Magnetization steps of spins 3/2 on a ring of 10 with one edge capped

All 11 sites have spin s = 3/2. H = Σ J Sᵢ·Sⱼ over 12 bonds:
J = 1 on 1–2, 1–10, 1–11, 2–3, 2–11, 3–4, 4–5, 5–6, 6–7, 7–8, 8–9, 9–10
Bound the lowest energy E(S) of each total spin. With M the total Sᶻ, which M are provably the ground state's in H − hM?

Bounds on E(S) are rounded outwards (lower ones down, upper ones up), and the largest ε is rounded up. Gaps, steps and percentages come from the printed numbers.

The polarized state has E(33/2) = 12×2.25 = 27. A magnon Σ uᵢS⁻ᵢ lowers this by ε if εuᵢ = Σⱼ J sⱼ(uᵢ − uⱼ). Here Σⱼ J sⱼ is 4.5 on {1,2} and 3 on {3…11}, which leads to ε(ε⁵ − (33/2)ε⁴ + 99ε³ − (2079/8)ε² + (4455/16)ε − 2673/32)(ε⁵ − (39/2)ε⁴ + (279/2)ε³ − (3537/8)ε² + (9315/16)ε − 7047/32) = 0. The largest ε is just under 6.7533. With each spin split into 2s spins 1/2, magnons are bosons whose hard cores and SᶻSᶻ repulsion (J > 0) only raise the energy, so E(33/2 − k) ≥ 27 − 6.7533k, and ε is the saturation field.

For S = 5/2, split H − 0.2M into solvable pieces, whose minima add up to a lower bound. S(A) sums the spins on the sites A, and a ⊗ b → c gives the sizes of two spins and of their sum. M′ is a piece's own M:
  0.2 S₁·S₁₀ − 0.2M′ is least at 3/2 ⊗ 3/2 → 0: 0.2×(−3.75) − 0.2×0 = −0.75; likewise S₂·S₃
  0.2 S₄·S₅ − 0.2M′ is least at 3/2 ⊗ 3/2 → 0: 0.2×(−3.75) − 0.2×0 = −0.75; likewise S₈·S₉
  0.2 S₆·S₇ − 0.2M′ is least at 3/2 ⊗ 3/2 → 0: 0.2×(−3.75) − 0.2×0 = −0.75
  0.8 S₃·S(2,4) is least at 3/2 ⊗ 3 → 3/2: 0.8×(−6) = −4.8; likewise S₁₀·S(1,9)
  0.2 S₄·S(3,5) is least at 3/2 ⊗ 3 → 3/2: 0.2×(−6) = −1.2; likewise S₉·S(8,10)
  0.6 S₅·S(4,6) is least at 3/2 ⊗ 3 → 3/2: 0.6×(−6) = −3.6; likewise S₈·S(7,9)
  0.4 S₆·S(5,7) is least at 3/2 ⊗ 3 → 3/2: 0.4×(−6) = −2.4; likewise S₇·S(6,8)
  0.5 S(1,2,11)² is least at spin 1/2: 0.5×0.75 = 0.375
Bonds in several pieces get their full J: 0.8 + 0.2 = 1 on 1–10, 3–4; 0.6 + 2×0.2 = 1 on 4–5; 0.6 + 0.4 = 1 on 5–6; 2×0.4 + 0.2 = 1 on 6–7 (and bonds equivalent by symmetry). The pieces' fields total 0.2 on 1…10; 0 on 11. The field missing on single spins costs at most 0.2×(3/2) = 0.3. Subtract the squares' s(s+1) terms, 5.625. The sum is −2×0.75 − 2×0.75 − 0.75 − 2×4.8 − 2×1.2 − 2×3.6 − 2×2.4 + 0.375 − 0.3 − 5.625 = −33.3, so at M = S, E(S) ≥ −33.3 + 0.2S.

A moment bound minimizes ⟨H⟩ requiring only ⟨O†O⟩ ≥ 0 for spin polynomials O of a given degree (at degree 3, scalars and vectors on connected sites), and that S² acts as S(S+1) in the moments used. From degree 2 it also uses two facts about a sector's lowest state: ⟨[H, Sᵢ·Sⱼ×Sₖ]⟩ = 0, and ⟨[O, [H, O]]⟩ ≥ 0 for O = Σ c Sᵢ·Sⱼ. At S = 5/2 the sizes are 30 (<0.1 s), 820 (1 s) and 1709 (3 s) moments. Certified bounds on E(S), with the pieces retuned for each S:
S | multiplets | magnons ≥ | pieces ≥ | degree 1 ≥ | degree 2 ≥ | degree 3 ≥ | trial ≤
31/2 | 10 | 20.246 | 19.500 | 6.641 | 20.119 | 20.246 | 20.247
29/2 | 55 | 13.493 | 13.000 | 0.768 | 13.833 | 14.135 | 14.189
27/2 | 220 | 6.740 | 7.000 | −4.700 | 7.980 | 8.316 | 8.437
25/2 | 704 | −0.014 | 1.000 | −9.766 | 2.538 | 2.909 | 3.061
23/2 | 1892 | −6.767 | −5.000 | −14.429 | −2.496 | −2.105 | −1.929
21/2 | 4400 | −13.520 | −10.000 | −18.691 | −7.123 | −6.723 | −6.530
19/2 | 9020 | −20.274 | −14.500 | −22.552 | −11.341 | −10.943 | −10.739
17/2 | 16,500 | −27.027 | −18.500 | −26.013 | −15.147 | −14.762 | −14.549
15/2 | 27,148 | −33.780 | −22.500 | −29.073 | −18.542 | −18.175 | −17.957
13/2 | 40,348 | −40.533 | −26.500 | −31.734 | −21.522 | −21.179 | −20.957
11/2 | 54,220 | −47.287 | −29.500 | −33.994 | −24.084 | −23.767 | −23.545
9/2 | 65,680 | −54.040 | −32.000 | −35.854 | −26.224 | −25.936 | −25.715
7/2 | 71,060 | −60.793 | −32.600 | −37.309 | −27.936 | −27.676 | −27.461
5/2 | 67,232 | −67.547 | −32.800 | −38.356 | −29.212 | −28.980 | −28.778
3/2 | 52,844 | −74.300 | −33.000 | −38.985 | −30.037 | −29.829 | −29.658
1/2 | 29,150 | −81.053 | −33.000 | −39.173 | −30.356 | −30.187 | −30.069

Relative to the spectrum's width, about 27 + 30.069 = 57.069, the worst gaps to the trial energies are 89% for magnons (at S = 1/2), 11% for pieces (at S = 9/2), 24% for degree 1 (at S = 31/2), 1.1% for degree 2 (at S = 19/2) and 0.39% for degree 3 (at S = 11/2).

M = S is lowest wherever its trial energy − hS is below the lower bound − hS′ of every other spin S′. That proves these steps below saturation:
  M = 1/2 between h = 0 and −29.829 + 30.069 = 0.24
  M = 3/2 between h = −29.658 + 30.187 = 0.529 and −28.98 + 29.658 = 0.678
  M = 5/2 between h = −28.778 + 29.829 = 1.051 and −27.676 + 28.778 = 1.102
  M = 7/2 between h = −27.461 + 28.98 = 1.519 and −25.936 + 27.461 = 1.525
  M = 21/2 between h = −6.53 + 10.943 = 4.413 and −2.105 + 6.53 = 4.425
  M = 23/2 between h = −1.929 + 6.723 = 4.794 and 2.909 + 1.929 = 4.838
  M = 25/2 between h = 3.061 + 2.105 = 5.166 and 8.316 − 3.061 = 5.255
  M = 27/2 between h = 8.437 − 2.909 = 5.528 and 14.135 − 8.437 = 5.698
  M = 29/2 between h = 14.189 − 8.316 = 5.873 and 20.246 − 14.189 = 6.057
  M = 31/2 between h = 20.247 − 14.135 = 6.112 and 27 − 20.247 = 6.753
The widest of these, at 31/33 of the full M, spans 9.5% of the saturation field. The table leaves M = 9/2, 11/2, 13/2, 15/2, 17/2 and 19/2 undecided.